Be₃He¹³⁺ as a tall trigonal pyramid: a two-sided bound from Temple's inequality, with the next level bounded by Sturmians

An electron moves around these fixed nuclei, with positions (x, y, z) in bohr:
  1: charge 2 at (0, 0, 0.576)
  2: charge 4 at (0.277, 0, −0.024)
  3: charge 4 at (−0.139, 0.24, −0.024)
  4: charge 4 at (−0.139, −0.24, −0.024)
E is the ground-state energy. In atomic units, without the constant repulsion between the nuclei, H = −∇²/2 + V, where V is the sum over the nuclei of −(charge)/(distance from the nucleus). Write Δ for ∇².
A variational calculation with many Gaussians gives E ≈ −31.439 (computed). It guides the search, but the proof does not rely on it. The task is to bound E from both sides, without a basis set. Proved bounds are rounded outwards at each step, and the window comes from the printed bounds.

Let E₁ be the next level among states that are even in y, as the lowest one is. On these states (H − E)(H − E₁) ≥ 0, as no level lies between. For a trial state with mean ⟨H⟩ < E₁ and variance σ² = ⟨H²⟩ − ⟨H⟩², that gives
  ⟨H⟩ − σ²/(E₁ − ⟨H⟩) ≤ E ≤ ⟨H⟩ (Temple's inequality).
E₁ may be replaced by a proved lower bound that is still above ⟨H⟩, but not by a variational estimate, which is too high. So first bound E₁ from below.

Let T = (k² − ∇²)/2. By the Birman–Schwinger principle, H has as many levels below −k²/2 as −kT⁻¹V has eigenvalues above k. For one nucleus of charge Z, that operator's eigenvalues are Z/n, and its eigenfunctions are the Sturmians of shell n, which are hydrogen-like orbitals that all have the exponent k. Keep the shells n ≤ N on each nucleus, and raise its other eigenvalues to Z/(N + 1). In the inner product ⟨f|T|g⟩, that gives
  −kT⁻¹V ≤ C + F,
where the number C is the sum of Z/(N + 1) over the nuclei, and F is the sum of Z(1/n − 1/(N + 1)) times the projection on each shell that is kept. F has finite rank, so its eigenvalues are those of a small matrix of the Sturmians' overlaps. These are polynomials times exponentials, such as (1 + kR) exp(−kR) for two 1s Sturmians a distance R apart. If C plus F's second largest eigenvalue on these states is at most k, then E₁ ≥ −k²/2. Each step tries one more shell on each group of nuclei, up to N = 3, and keeps the best if it gains enough. Here are the smallest such k, rounded up, as shells are added, where N is listed for the groups of nuclei {1} and {2, 3, 4}:
  N | size of the matrix | C | k | F's two largest eigenvalues | −k²/2, rounded down
  1, 1 | 3 | 7.000 | 8.86 | 2.300, 1.851 | −39.3
  2, 1 | 6 | 6.667 | 8.5 | 2.360, 1.830 | −36.2
  1, 2 | 10 | 5.000 | 7.5 | 3.725, 2.496 | −28.2 (kept)
  2, 2 | 13 | 4.667 | 7.16 | 3.912, 2.484 | −25.7
  1, 3 | 25 | 4.000 | 7.11 | 4.777, 3.109 | −25.3 (kept)
  2, 3 | 28 | 3.667 | 6.8 | 4.995, 3.128 | −23.2 (kept)
  3, 3 | 34 | 3.500 | 6.67 | 5.174, 3.168 | −22.3 (kept)
At k = 6.67, the condition was verified in interval arithmetic, which proves E₁ ≥ −22.3.

Terms that are alike share a coefficient, and are written as sums:
  Σ is over all the nuclei
  Σ_A is over nucleus 1
  Σ_B is over nuclei 2, 3 and 4
  Σ_K is over the pairs (2, 3), (2, 4) and (3, 4), 0.48 apart
  Σ_L is over the pairs (1, 2), (1, 3) and (1, 4), 0.66 apart
  Σ_T is over the triple (2, 3, 4)
  Σ_U is over the triples (1, 2, 3), (1, 2, 4) and (1, 3, 4)
Inside a sum, a, b and d are the electron's distances from the first, second and third nucleus. So |∇a| = 1 and Δa = 2/a, and c = ∇a·∇b is the cosine of the angle between the directions to the two nuclei. Also r² = x² + y² + z².

Now take ψ = P, with P a combination of Slater-like functions, so that Hψ = VP − ΔP/2. The variance is the mean square of Hψ/ψ − ⟨H⟩, the deviation of the local energy. The tables of regions show where that is large, but do not steer the search. Each round scans a fixed list of functions, with exponents and constants sized from the variational calculation, skipping any that are nearly combinations of those in use. Of the candidates that do not raise ⟨H⟩ too far, it keeps the one that gives the least σ². The others shown are sampled afterwards, favouring a low σ² or ⟨H⟩ but leaving out near-ties with the one kept. These rounds are only computed, and the last state is then treated rigorously.

Using the computed E, draw an exponent at random near 0.9√(−2E), and round it. Start with equal orbitals on all the nuclei, P = Σ(exp(−7.4a)).
Then ⟨H⟩ ≈ −25.9 and σ² ≈ 630. Temple's correction is about 630/3.6 ≈ 180.

Round 1. The variance comes from these regions:
  region | probability | share of σ² | mean deviation there
  within 0.2 of nucleus 1 | 11% | 50% | 32
  within 0.2 of nucleus 2, 3 or 4 | 39% | 39% | 4
  in between | 48% | 11% | −10
  over 0.5 from every nucleus | 2% | under 0.5% | −8
Some of the candidates have these Laplacians:
  f = Σ_K(exp(−3.7a − 3.7b)), Δf = Σ_K((−7.4/a − 7.4/b + 27.38(1 + c)) exp(−3.7a − 3.7b)).
  f = Σ_B(a exp(−7.4a)), Δf = Σ_B((2/a − 29.6 + 54.76a) exp(−7.4a)).
  f = Σ_L(exp(−7.4a)/(1 + b)), Δf = Σ_L((−14.8/(a(1 + b)) + 54.76/(1 + b) − 2/(b(1 + b)²) + 14.8c/(1 + b)² + 2/(1 + b)³) exp(−7.4a)).
  f = Σ_K(exp(−5.92a − 1.48b) + exp(−1.48a − 5.92b)), Δf = Σ_K((−11.84/a − 2.96/b + 2.1904(17 + 8c)) exp(−5.92a − 1.48b) + (−2.96/a − 11.84/b + 2.1904(17 + 8c)) exp(−1.48a − 5.92b)).
  f = Σ_B(a² exp(−10a)), Δf = Σ_B((6 − 60a + 100a²) exp(−10a)).
With the coefficients that minimize σ² for each of the 90 candidates, the results include:
  function | its coefficient | ⟨H⟩ | σ²
  Σ_K(exp(−3.7a − 3.7b)) | 18 | −31.21 | 10.2
  Σ_U(abd exp(−2.5a − 2.5b − 2.5d)) | 56 | −26.44 | 71.1
  Σ_B(a exp(−7.4a)) | 4.9 | −30.01 | 111
  Σ_L(exp(−7.4a)/(1 + b)) | −0.49 | −28.54 | 407
  Σ_K(exp(−5.92a − 1.48b) + exp(−1.48a − 5.92b)) | −7.3 | −30.95 | 35.1
  Σ_B(a² exp(−10a)) | 48 | −29.84 | 113
Keep Σ_K(exp(−3.7a − 3.7b)). Rounded, P = Σ(exp(−7.4a)) + 20 Σ_K(exp(−3.7a − 3.7b)).
Then ⟨H⟩ ≈ −31.2 and σ² ≈ 10. Temple's correction is about 10/8.9 ≈ 1.1.

Round 2. The variance comes from these regions:
  region | probability | share of σ² | mean deviation there
  within 0.2 of nucleus 1 | under 0.5% | 13% | 3
  within 0.2 of nucleus 2, 3 or 4 | 39% | 45% | 0.5
  in between | 59% | 41% | −0.3
  over 0.5 from every nucleus | 2% | 1% | −1.7
Some of the candidates have these Laplacians:
  f = Σ_L(exp(−1.48a − 5.92b)), Δf = Σ_L((−2.96/a − 11.84/b + 2.1904(17 + 8c)) exp(−1.48a − 5.92b)).
  f = Σ_L(ab exp(−5a − 5b)), Δf = Σ_L((2a/b + 2b/a − 10a(2 + c) − 10b(2 + c) + 2c + 50ab(1 + c)) exp(−5a − 5b)).
  f = Σ_K(b² exp(−7.4a) + a² exp(−7.4b)), Δf = Σ_K((6 − 14.8b²/a + 54.76b² − 29.6bc) exp(−7.4a) + (6 − 14.8a²/b + 54.76a² − 29.6ac) exp(−7.4b)).
With the coefficients that minimize σ² for each of the 89 candidates, the results include:
  function | its coefficient | ⟨H⟩ | σ²
  Σ_B(a² exp(−10a)) | 14 | −31.25 | 9.75
  Σ_L(exp(−1.48a − 5.92b)) | 61 | −31.36 | 3.60
  Σ_L(ab exp(−5a − 5b)) | 51 | −31.29 | 5.61
  Σ_K(b² exp(−7.4a) + a² exp(−7.4b)) | 20 | −31.33 | 3.26
  Σ_U(exp(−2.5a − 2.5b − 2.5d)) | 4.8 | −31.28 | 8.64
Keep Σ_K(b² exp(−7.4a) + a² exp(−7.4b)). Rounded, P = Σ(exp(−7.4a)) + 100 Σ_K(exp(−3.7a − 3.7b)) + 20 Σ_K(b² exp(−7.4a) + a² exp(−7.4b)).
Then ⟨H⟩ ≈ −31.33 and σ² ≈ 3.3. Temple's correction is about 3.3/9.0 ≈ 0.37.

Round 3. The variance comes from these regions:
  region | probability | share of σ² | mean deviation there
  within 0.2 of nucleus 1 | under 0.5% | 6% | −9
  within 0.2 of nucleus 2, 3 or 4 | 39% | 31% | 0.5
  in between | 59% | 61% | −0.3
  over 0.5 from every nucleus | 2% | 2% | 1.3
Some of the candidates have these Laplacians:
  f = Σ_L(exp(−3.7a − 3.7b)), Δf = Σ_L((−7.4/a − 7.4/b + 27.38(1 + c)) exp(−3.7a − 3.7b)).
With the coefficients that minimize σ² for each of the 88 candidates, the results include:
  function | its coefficient | ⟨H⟩ | σ²
  Σ_L(exp(−3.7a − 3.7b)) | −22 | −31.418 | 1.21
  Σ_T(exp(−2.5a − 2.5b − 2.5d)) | no gain (meaning under about 1%)
  Σ_U(exp(−2.5a − 2.5b − 2.5d)) | 42 | −31.421 | 1.06
  Σ_B(a² exp(−10a)) | 43 | −31.343 | 2.97
Keep Σ_U(exp(−2.5a − 2.5b − 2.5d)). Rounded, P = Σ(exp(−7.4a)) + 110 Σ_K(exp(−3.7a − 3.7b)) + 25 Σ_K(b² exp(−7.4a) + a² exp(−7.4b)) + 40 Σ_U(exp(−2.5a − 2.5b − 2.5d)).
Then ⟨H⟩ ≈ −31.42 and σ² ≈ 1.1. Temple's correction is about 1.1/9.1 ≈ 0.12.

Round 4. The variance comes from these regions:
  region | probability | share of σ² | mean deviation there
  within 0.2 of nucleus 1 | 1% | 1% | 0.7
  within 0.2 of nucleus 2, 3 or 4 | 37% | 41% | −0.2
  in between | 60% | 50% | 0.1
  over 0.5 from every nucleus | 2% | 8% | 1.4
Some of the candidates have these Laplacians:
  f = z exp(−10√(0.2 + r²)), Δf = (100r²z/(0.2 + r²) + 10r²z/((0.2 + r²)√(0.2 + r²)) − 50z/√(0.2 + r²)) exp(−10√(0.2 + r²)).
  f = Σ_L((a + b)² exp(−3.7a − 3.7b)), Δf = Σ_L((4(a + b)/a − 7.4(a + b)²/a + 4(a + b)/b − 7.4(a + b)²/b + 4(1 + c) − 29.6(1 + c)(a + b) + 27.38(1 + c)(a + b)²) exp(−3.7a − 3.7b)).
  f = Σ_L((a − b)² exp(−3.7a − 3.7b)), Δf = Σ_L((4(a − b)/a − 7.4(a − b)²/a − 4(a − b)/b − 7.4(a − b)²/b + 4(1 − c) + 27.38(1 + c)(a − b)²) exp(−3.7a − 3.7b)).
  f = exp(−10√(0.1 + r²)), Δf = (100r²/(0.1 + r²) + 10r²/((0.1 + r²)√(0.1 + r²)) − 30/√(0.1 + r²)) exp(−10√(0.1 + r²)).
  f = Σ_A(exp(−10a)), Δf = Σ_A((100 − 20/a) exp(−10a)).
  f = Σ_K(exp(−10a − 10b)), Δf = Σ_K((−20/a − 20/b + 200 + 200c) exp(−10a − 10b)).
  f = Σ_K(b exp(−7.4a) + a exp(−7.4b)), Δf = Σ_K((2/b − 14.8b/a + 54.76b − 14.8c) exp(−7.4a) + (2/a − 14.8a/b + 54.76a − 14.8c) exp(−7.4b)).
With the coefficients that minimize σ² for each of the 87 candidates, the results include:
  function | its coefficient | ⟨H⟩ | σ²
  z exp(−10√(0.2 + r²)) | −400 | −31.422 | 1.03
  Σ_L((a + b)² exp(−3.7a − 3.7b)) | no gain
  Σ_L((a − b)² exp(−3.7a − 3.7b)) | −6.4 | −31.422 | 1.03
  exp(−10√(0.1 + r²)) | −170 | −31.425 | 0.806
  Σ_A(exp(−10a)) | −0.57 | −31.422 | 1.03
  Σ_K(exp(−10a − 10b)) | −43 | −31.424 | 0.864
  Σ_K(b exp(−7.4a) + a exp(−7.4b)) | 59 | −31.425 | 0.885
Keep exp(−10√(0.1 + r²)). Rounded, P = Σ(exp(−7.4a)) + 200 Σ_K(exp(−3.7a − 3.7b)) + 40 Σ_K(b² exp(−7.4a) + a² exp(−7.4b)) + 80 Σ_U(exp(−2.5a − 2.5b − 2.5d)) − 170 exp(−10√(0.1 + r²)).
Then ⟨H⟩ ≈ −31.425 and σ² ≈ 0.81. Temple's correction is about 0.81/9.1 ≈ 0.089.

Round 5. The variance comes from these regions:
  region | probability | share of σ² | mean deviation there
  within 0.2 of nucleus 1 | 1% | 3% | 1.3
  within 0.2 of nucleus 2, 3 or 4 | 36% | 40% | −0.1
  in between | 61% | 48% | within ±0.05
  over 0.5 from every nucleus | 2% | 9% | 1.4
Some of the candidates have these Laplacians:
  f = Σ_B(a exp(−20a)), Δf = Σ_B((2/a − 80 + 400a) exp(−20a)).
  f = Σ_L(exp(−10a − 10b)), Δf = Σ_L((−20/a − 20/b + 200 + 200c) exp(−10a − 10b)).
  f = z² exp(−7.4√(0.1 + r²))/(0.1 + r²), Δf = (2/(0.1 + r²) − 51.8z²/((0.1 + r²)√(0.1 + r²)) − 14z²/(0.1 + r²)² + 54.76r²z²/(0.1 + r²)² + 37r²z²/((0.1 + r²)²√(0.1 + r²)) + 8r²z²/(0.1 + r²)³) exp(−7.4√(0.1 + r²)).
  f = Σ_K((a² − b²) exp(−20a) + (b² − a²) exp(−20b)), Δf = Σ_K((−120a + 40b²/a + 400a² − 400b² + 80bc) exp(−20a) + (40a²/b − 120b − 400a² + 80ac + 400b²) exp(−20b)).
With the coefficients that minimize σ² for each of the 86 candidates, the results include:
  function | its coefficient | ⟨H⟩ | σ²
  Σ_B(a exp(−20a)) | 13 | −31.425 | 0.728
  Σ_L(exp(−10a − 10b)) | −110 | −31.425 | 0.795
  z² exp(−7.4√(0.1 + r²))/(0.1 + r²) | 57 | −31.429 | 0.666
  Σ_K(exp(−10a − 10b)) | −65 | −31.428 | 0.531
  Σ_K((a² − b²) exp(−20a) + (b² − a²) exp(−20b)) | 1.3 | −31.424 | 0.743
Keep Σ_K(exp(−10a − 10b)). Rounded, P = Σ(exp(−7.4a)) + 90 Σ_K(exp(−3.7a − 3.7b)) + 16 Σ_K(b² exp(−7.4a) + a² exp(−7.4b)) + 28 Σ_U(exp(−2.5a − 2.5b − 2.5d)) − 80 exp(−10√(0.1 + r²)) − 60 Σ_K(exp(−10a − 10b)).
Then ⟨H⟩ ≈ −31.428 and σ² ≈ 0.55. Temple's correction is about 0.55/9.1 ≈ 0.060.

Round 6. The variance comes from these regions:
  region | probability | share of σ² | mean deviation there
  within 0.2 of nucleus 1 | 1% | 4% | 1.0
  within 0.2 of nucleus 2, 3 or 4 | 37% | 28% | −0.1
  in between | 60% | 57% | within ±0.05
  over 0.5 from every nucleus | 2% | 11% | 1.2
Some of the candidates have these Laplacians:
  f = Σ_K((a − b)² exp(−3.7a − 3.7b)), Δf = Σ_K((4(a − b)/a − 7.4(a − b)²/a − 4(a − b)/b − 7.4(a − b)²/b + 4(1 − c) + 27.38(1 + c)(a − b)²) exp(−3.7a − 3.7b)).
  f = Σ_K(exp(−3.7a − 7.4b) + exp(−7.4a − 3.7b)), Δf = Σ_K((−7.4/a − 14.8/b + 13.69(5 + 4c)) exp(−3.7a − 7.4b) + (−14.8/a − 7.4/b + 13.69(5 + 4c)) exp(−7.4a − 3.7b)).
With the coefficients that minimize σ² for each of the 85 candidates, the results include:
  function | its coefficient | ⟨H⟩ | σ²
  Σ_K(b exp(−7.4a) + a exp(−7.4b)) | 18 | −31.4357 | 0.239
  Σ_L((a − b)² exp(−3.7a − 3.7b)) | −7.4 | −31.4335 | 0.360
  Σ_K((a − b)² exp(−3.7a − 3.7b)) | 110 | −31.4345 | 0.230
  Σ_K(exp(−3.7a − 7.4b) + exp(−7.4a − 3.7b)) | 16 | −31.4320 | 0.401
Keep Σ_K((a − b)² exp(−3.7a − 3.7b)). Rounded, P = Σ(exp(−7.4a)) + 180 Σ_K(exp(−3.7a − 3.7b)) + 24 Σ_K(b² exp(−7.4a) + a² exp(−7.4b)) + 65 Σ_U(exp(−2.5a − 2.5b − 2.5d)) − 70 exp(−10√(0.1 + r²)) − 250 Σ_K(exp(−10a − 10b)) + 110 Σ_K((a − b)² exp(−3.7a − 3.7b)).
Then ⟨H⟩ ≈ −31.435 and σ² ≈ 0.23. Temple's correction is about 0.23/9.1 ≈ 0.025.
One more round finds a smaller σ², but it is below the search's preset floor on σ², so that state is not kept, and the search stops.

For the last state kept, integration with interval arithmetic on boxes, with separate bounds at the nuclei and far away, gives −31.4367 ≤ ⟨H⟩ ≤ −31.4323 and σ² ≤ 0.234. Temple's correction is at most 0.234/9.13 ≤ 0.0257, which proves −31.4624 ≤ E ≤ −31.4323, a window of 0.030.